Three lower bounds compared for a quadratic-plus-quartic potential on the line

(a) A particle on the line has H = −d²/dx² + V with V = x⁴/2 − x²/2 (ħ²/2m = 1). E₀ is its lowest energy. Bound E₀ by a solvable potential, by a factorization and by Temple's inequality.
(b) As in (a), with V = x⁴ − x²/2.

Bounds are rounded outwards (lower ones down, upper ones up), and energy variances are rounded up. Gaps, percentages and ratios of misses come from the rounded numbers as printed.

(a) The ground state has no node, so work among even states. By symmetry all formulas are written for x > 0.

The harmonic potential V₀ = x²/4 has levels eₙ = (1/2)(4n + 1). Since
  V − V₀ + 9/32 = x⁴/2 − 3x²/4 + 9/32 = (1/2)(x² − 3/4)² ≥ 0
min–max gives E₀ ≥ 1/2 − 9/32 = 7/32.

For real W(x), integrating ‖ψ′ + Wψ‖² by parts gives H = A†A + U, with A = d/dx + W and U = V + W′ − W² (W(0) = 0 leaves no boundary term). As A†A ≥ 0, E₀ ≥ inf U, and a number lies under U if the difference can be written with no negative term. With W = bx² + ax, U = (1/2 − b²)x⁴ − 2abx³ − (a² + 1/2)x² + 2bx + a, and inf U is largest near a = 0.477 and b = 0.328. For W = x²/3 + 7x/15,
  W′ = 2x/3 + 7/15 and W² = x⁴/9 + 14x³/45 + 49x²/225
  U = 7x⁴/18 − 14x³/45 − 323x²/450 + 2x/3 + 7/15
  U − 7/15 = 7x⁴/18 − 14x³/45 − 323x²/450 + 2x/3 = (7/18)x²(x − 1)² + (7/15)x(x − 83/70)² + 37x/3500 ≥ 0
so E₀ ≥ 7/15 > 0.466.

Let E₁ be the next level in this sector. The harmonic potential V₀ = x² has levels eₙ = 4n + 1. Since
  V − V₀ + 9/8 = x⁴/2 − 3x²/2 + 9/8 = (1/2)(x² − 3/2)² ≥ 0
min–max gives E₁ ≥ 5 − 9/8 = 31/8. If E₁ ≥ ρ, then (H − E₀)(H − ρ) ≥ 0, so a state of mean energy η < ρ and variance σ² gives Temple's bounds η − σ²/(ρ − η) ≤ E₀ ≤ η.

For ψ = φ = e^(−x²/2), (H − 1)ψ = (x⁴/2 − 3x²/2)φ. Averaging over the normalized φ², ⟨xⁿ⁺²⟩/⟨xⁿ⟩ = (n + 1)/2, so ⟨x²⟩ = 1/2, ⟨x⁴⟩ = 3/4, ⟨x⁶⟩ = 15/8 and ⟨x⁸⟩ = 105/16. Then
  (ψ, (H − 1)ψ) = ⟨x⁴/2 − 3x²/2⟩ = 3/8 − 3/4 = −3/8
  ‖(H − 1)ψ‖² = ⟨x⁸/4 − 3x⁶/2 + 9x⁴/4⟩ = 105/64 − 45/16 + 27/16 = 33/64
so η = 1 − 3/8 = 5/8 and σ² = 33/64 − (3/8)² = 3/8. Thus E₀ ≥ 5/8 − (3/8)/(31/8 − 5/8) = 53/104 > 0.509.

So 0.509 ≤ E₀ ≤ 0.625, a gap of 16% of the zero-point energy (0.719). Numerically (uncertified) E₀ ≈ 0.5939. On the same scale the lower bounds 0.218, 0.466 and 0.509 miss it by 52%, 18% and 12%, and the upper by 4.3%. Here Temple's inequality comes 0.1279/0.0849 ≈ 1.5 times closer than the factorization.

(b) The harmonic potential V₀ = x² has levels eₙ = 4n + 1. Since
  V − V₀ + 9/16 = x⁴ − 3x²/2 + 9/16 = (x² − 3/4)² ≥ 0
min–max gives E₀ ≥ 1 − 9/16 = 7/16.

With W = bx² + ax, U = (1 − b²)x⁴ − 2abx³ − (a² + 1/2)x² + 2bx + a, and inf U is largest near a = 0.735 and b = 0.417. For W = 7x²/16 + 3x/4,
  W′ = 7x/8 + 3/4 and W² = 49x⁴/256 + 21x³/32 + 9x²/16
  U = 207x⁴/256 − 21x³/32 − 17x²/16 + 7x/8 + 3/4
  U − 545/768 = (x − 1)²(207x²/256 + 367x/384 + 31/768) + x³/192 ≥ 0
so E₀ ≥ 545/768 > 0.7096.

The harmonic potential V₀ = 9x²/4 has levels eₙ = (3/2)(4n + 1). Since
  V − V₀ + 121/64 = x⁴ − 11x²/4 + 121/64 = (x² − 11/8)² ≥ 0
min–max gives E₁ ≥ 15/2 − 121/64 = 359/64 > 11/2.

For ψ = (1 + 3x²/5)φ with φ = e^(−x²), (H − 1)ψ = (3x⁶/5 − 17x⁴/10 + 9x²/10 − 1/5)φ. Averaging over the normalized φ², ⟨xⁿ⁺²⟩/⟨xⁿ⟩ = (n + 1)/4, so ⟨x²⟩ = 1/4, ⟨x⁴⟩ = 3/16, ⟨x⁶⟩ = 15/64, ⟨x⁸⟩ = 105/256, ⟨x¹⁰⟩ = 945/1024 and ⟨x¹²⟩ = 10395/4096. Then
  ‖ψ‖² = ⟨9x⁴/25 + 6x²/5 + 1⟩ = 27/400 + 3/10 + 1 = 547/400
  (ψ, (H − 1)ψ) = ⟨9x⁸/25 − 21x⁶/50 − 29x⁴/25 + 39x²/50 − 1/5⟩ = 189/1280 − 63/640 − 87/400 + 39/200 − 1/5 = −1109/6400
  ‖(H − 1)ψ‖² = ⟨9x¹²/25 − 51x¹⁰/25 + 397x⁸/100 − 33x⁶/10 + 149x⁴/100 − 9x²/25 + 1/25⟩ = 18711/20480 − 9639/5120 + 8337/5120 − 99/128 + 447/1600 − 9/100 + 1/25 = 11803/102400
so η = 1 + (−1109/6400)/(547/400) = 7643/8752 and σ² = (11803/102400)/(547/400) − (1109/8752)² < 0.0683. Thus E₀ ≥ 7643/8752 − 0.0683/(11/2 − 7643/8752) > 0.8585.

So 0.8585 ≤ E₀ ≤ 0.8733, a gap of 1.6% of the zero-point energy (0.933). Numerically (uncertified) E₀ ≈ 0.87002. On the same scale the lower bounds 0.4375, 0.7096 and 0.8585 miss it by 46%, 17% and 1.2%, and the upper by 0.35%. Here Temple's inequality comes 0.16042/0.01152 ≈ 14 times closer than the factorization.